A nuclear rotor with two frozen quasiparticles at spin 21: bounds from sums of squares

A rigid core with rotational constants a_k = 3, 12, 4 carries a fixed angular momentum j = (11/2, 0, 9/2). Its energy is Σ a_k (S_k − j_k)², less the constant 171.75. On the 43 states of S = 21, with [S_x, S_y] = iS_z,
H = 3 S_x² + 12 S_y² + 4 S_z² − 33 S_x − 36 S_z.
Bound the lowest eigenvalue E.

Bounds are rounded outwards (lower ones down, upper ones up). Gaps and percentages come from the printed numbers, unless stated otherwise.

A coherent state along the unit vector n has ⟨S_x²⟩ = 430.5 n_x² + 10.5, so ⟨H⟩ = 1291.5 n_x² + 5166 n_y² + 1722 n_z² − 693 n_x − 756 n_z + 199.5. At n = (√0.7884, 0, 0.46), E ≤ 619.1. At the unrounded minimum the curvatures of ⟨H⟩/S are 69.48 and 406.2, so harmonic fluctuations would lower its 619.01 by (√406.2 − √69.48)²/4, to 584.09 (uncertified). With m the projection on the unrounded best n, the states m = 20 and 19 lie 238 and 466 above m = 21, and |⟨21|H|19⟩| ≈ 120. Mixing m ≥ 19 gives E ≤ 589.72, m ≥ 17 gives E ≤ 584.10, m ≥ 13 gives E ≤ 582.68 and m ≥ 5 gives E ≤ 582.61.

Berezin–Lieb. H is an integral over coherent-state projectors, which resolve the identity, of a function found by S_x → 22 n_x and S_x² → 22·22.5 n_x² − 11. So E is at least that function's minimum on the sphere. The function is 1485 n_x² + 5940 n_y² + 1980 n_z² − 726 n_x − 792 n_z − 209. Adding −1089 (n² − 1) and completing squares, E ≥ −209 + 1089 − 363²/396 − 396²/891 ≥ 371.2.

Real squares. Adding −2.14 times the Casimir S_x² + S_y² + S_z² = 462 gives H − 988.68 = 0.86 S_x² + 9.86 S_y² + 1.86 S_z² − 33 S_x − 36 S_z. Completing each square, E ≥ 988.68 − 16.5²/0.86 − 18²/1.86 ≥ 497.9. Equality would need the sharp values S_x ≈ 19.2, S_y = 0 and S_z ≈ 9.68, against ΔS_y ΔS_z ≥ |⟨S_x⟩|/2 ≈ 9.6.

Complex squares are positive too, and bring in the commutators:
A = 0.79 S_x + 0.92 iS_y − 14.525, A†A = 0.6241 S_x² + 0.8464 S_y² − 22.9495 S_x − 0.7268 S_z + 210.975625,
B = 1.79 S_z − 3.95 iS_y − 17.54, B†B = 15.6025 S_y² + 3.2041 S_z² − 7.0705 S_x − 62.7932 S_z + 307.6516.
With −2.21 times the Casimir,
H − 1021.02 = 0.79 S_x² + 9.79 S_y² + 1.79 S_z² − 33 S_x − 36 S_z = A†A/0.79 + B†B/1.79 + r S_y² − 14.525²/0.79 − 17.54²/1.79,
where r = 9.79 − 0.92²/0.79 − 3.95²/1.79 ≈ 0.0021 > 0. So E ≥ 1021.02 − 14.525²/0.79 − 17.54²/1.79 ≥ 582.08.

Diagonalization gives E ≤ 582.6071, which is about 36.4 below the best coherent state's 619.01. Gaps are shares of that 36.4. The ground state's unrounded moments give ⟨A†A/0.79⟩ ≈ 0.43, ⟨B†B/1.79⟩ ≈ 0.081 and ⟨r S_y²⟩ ≈ 0.0090. The harmonic estimate is too high by 4.1%. The best sums of squares of polynomials of degree d in the spin give these bounds, beside the (uncertified) moments of their dual solutions. Each row has its own certificate, which isn't printed, so d = 1 can beat the rounded squares above.
d | operators | E ≥ | gap | ⟨S_x²⟩ | ⟨S_y²⟩ | ⟨S_z²⟩ | ⟨S_x⟩ | ⟨S_z⟩ | time
1 | 4 | 582.1016 | 1.4% | 341.93 | 4.16 | 115.91 | 18.34 | 9.78 | 30 ms
2 | 9 | 582.6068 | 0.00082% | 342.35 | 4.23 | 115.42 | 18.33 | 9.77 | 80 ms
exact | – | 582.6070 | – | 342.35 | 4.23 | 115.42 | 18.33 | 9.77 | –

For other spins, with the linear terms multiplied by S/21, the energy, that scale and each method's gap are below. The row S = 21 uses the figures above, and the others unrounded ones.
S | E ≤ | scale | Berezin–Lieb | real squares | d = 1 | d = 2
5 | 56.1 | 9.06 | 593% | 216% | 5.9% | 0.072%
21/2 | 177.8 | 18.5 | 584% | 227% | 2.8% | ≤0.01%
21 | 582.7 | 36.4 | 581% | 233% | 1.4% | 0.00082%
42 | 2072.2 | 72.3 | 578% | 235% | 0.70% | ≤0.01%
84 | 7770.5 | 144 | 577% | 237% | 0.35% | ≤0.01%